Slowest relaxation of a stirred mixture of 3 species

N particles react by
A + B ⇌ A + C, k = 3 forward, 2 back
2B ⇌ B + C, k = 3 forward, 2 back
at rates k·nn′/N, or k·n(n − 1)/N for like reactants. Bound the master equation's least nonzero decay rate Δ, over all compositions, as N → ∞.

All bounds are rounded outwards (lower ones down, upper ones up). The percentage width comes from the printed bounds.

Write dp/dt = −Hp/N. Detailed balance holds at A:B:C = 2:2:3, so H is similar to a sum of positive terms hᵢⱼ, one for each pair of particles. It conserves n(B) + n(C). Two particles: H = [[3,−2], [−3,2]] on AB,AC; H = [[6,−2], [−6,2]] on BB,BC; and H = 0 on any other pair. So a pair term has norm 8.

Upper bounds. The fractions obey a′ = 0, b′ = −3ab + 2ac − 3b² + 2bc, c′ = 3ab − 2ac + 3b² − 2bc. Near an equilibrium, linear observables are eigenfunctions up to an error of order 1/√N, so each nonzero eigenvalue x of the linearized dynamics is at least Δ. Among the species present, its matrix is minus the Jacobian. For absent species it is instead minus the rate matrix of one such particle in that background, which counts as lost when a reaction leaves two of them. A search for equilibria with low x gave these examples. By composition A:B:C,
1:0:0 has [[0,0,0], [0,3,−2], [0,−3,2]], x²(x − 5) = 0, so Δ ≤ 5.
0:0:1 has [[2,0,0], [0,2,0], [0,0,0]], x(x − 2)² = 0, so Δ ≤ 2.
0:2:3 has [[0,0,0], [0,6,−4], [0,−6,4]]/5, x²(x − 2) = 0, so Δ ≤ 2.
1:6:9 has [[0,0,0], [0,21,−14], [0,−21,14]]/16, x²(16x − 35) = 0, so Δ ≤ 35/16.
2:2:3 has [[0,0,0], [0,12,−8], [0,−12,8]]/7, x²(7x − 20) = 0, so Δ ≤ 20/7.
1:2:3 has [[0,0,0], [0,3,−2], [0,−3,2]]/2, x²(2x − 5) = 0, so Δ ≤ 5/2.

Lower bounds. H² sums products of pair terms that coincide (≥ 0), share one particle (T) or are disjoint (R ≥ 0). If T + tR ≥ κH for n particles and some fixed t, averaging over the n-subsets of N particles gives T + tR(n − 3)/(N − 3) ≥ κH(N − 2)/(n − 2). For large N the left side is at most H², so Δ ≥ κ/(n − 2). For n = 3, κ is the least generalized eigenvalue away from the zero mode. On the classes of connected states on which H acts:
AAB,AAC: H = [[6,−4], [−6,4]], T = [[30,−20], [−30,20]], κ = 5
ABB,ABC,ACC: H = [[12,−4,0], [−12,7,−4], [0,−3,4]], T = [[114,−50,16], [−150,68,−24], [36,−18,8]], 2κ² − 23κ + 14 = 0, κ = (23 − √417)/4
BBB,BBC,BCC: H = [[18,−4,0], [−18,10,−4], [0,−6,4]], T = [[252,−80,16], [−360,116,−24], [108,−36,8]], κ² − 16κ + 4 = 0, κ = 8 − 2√15
So Δ ≥ 0.254.
For n = 4, t = 1, κ is the least generalized eigenvalue away from the zero mode. On the classes of connected states on which H acts:
AAAB,AAAC: H = [[9,−6], [−9,6]], T + R = [[90,−60], [−90,60]], κ = 10
AABB,AABC,AACC: H = [[18,−6,0], [−18,12,−8], [0,−6,8]], T + R = [[324,−144,48], [−432,234,−120], [108,−90,72]], (κ − 6)(κ − 21) = 0, κ = 6
ABBB,ABBC,ABCC,ACCC: H = [[27,−6,0,0], [−27,18,−8,0], [0,−12,11,−6], [0,0,−3,6]], T + R = [[702,−228,48,0], [−1026,462,−180,48], [324,−270,168,−72], [0,36,−36,24]], 2κ³ − 87κ² + 826κ − 984 = 0, κ = 1.388
BBBB,BBBC,BBCC,BCCC: H = [[36,−6,0,0], [−36,24,−8,0], [0,−18,14,−6], [0,0,−6,6]], T + R = [[1224,−312,48,0], [−1872,744,−240,48], [648,−540,264,−72], [0,108,−72,24]], (κ − 16)(κ² − 40κ + 24) = 0, κ = 20 − 2√94
So Δ ≥ 0.304.

Lower bounds on Δ as n grows. Knabe's version uses only the n-particle gap ε and the pair term's norm, and the other columns are κ/(n − 2):
n | largest matrix | gap ε of H ≥ | Knabe (ε − 8)/(n − 2) | t = 0 | t = 1 | t = 100 | seconds
3 | 3 | 5.821 | none | 0.254 | 0.254 | 0.254 | 0.02
4 | 4 | 6.722 | none | 0.254 | 0.304 | 0.490 | 0.03
5 | 5 | 7.705 | none | 0.254 | 0.355 | 0.714 | 0.04
7 | 7 | 9.917 | 0.3834 | 0.254 | 0.455 | 1.10 | 0.04
10 | 10 | 12.83 | 0.603 | 0.254 | 0.604 | 1.51 | 0.07
15 | 15 | 18.97 | 0.843 | 0.254 | 0.844 | 1.84 | 0.1
25 | 25 | 37.19 | 1.26 | 0.254 | 1.26 | 1.982 | 0.3

So 1.982 ≤ Δ ≤ 2, a width of 0.90% of the upper bound. A worst state (uncertified) at n = 25, t = 100 has mean composition ≈0:22:78%, against 0:40:60% for the nearest tied best equilibrium above.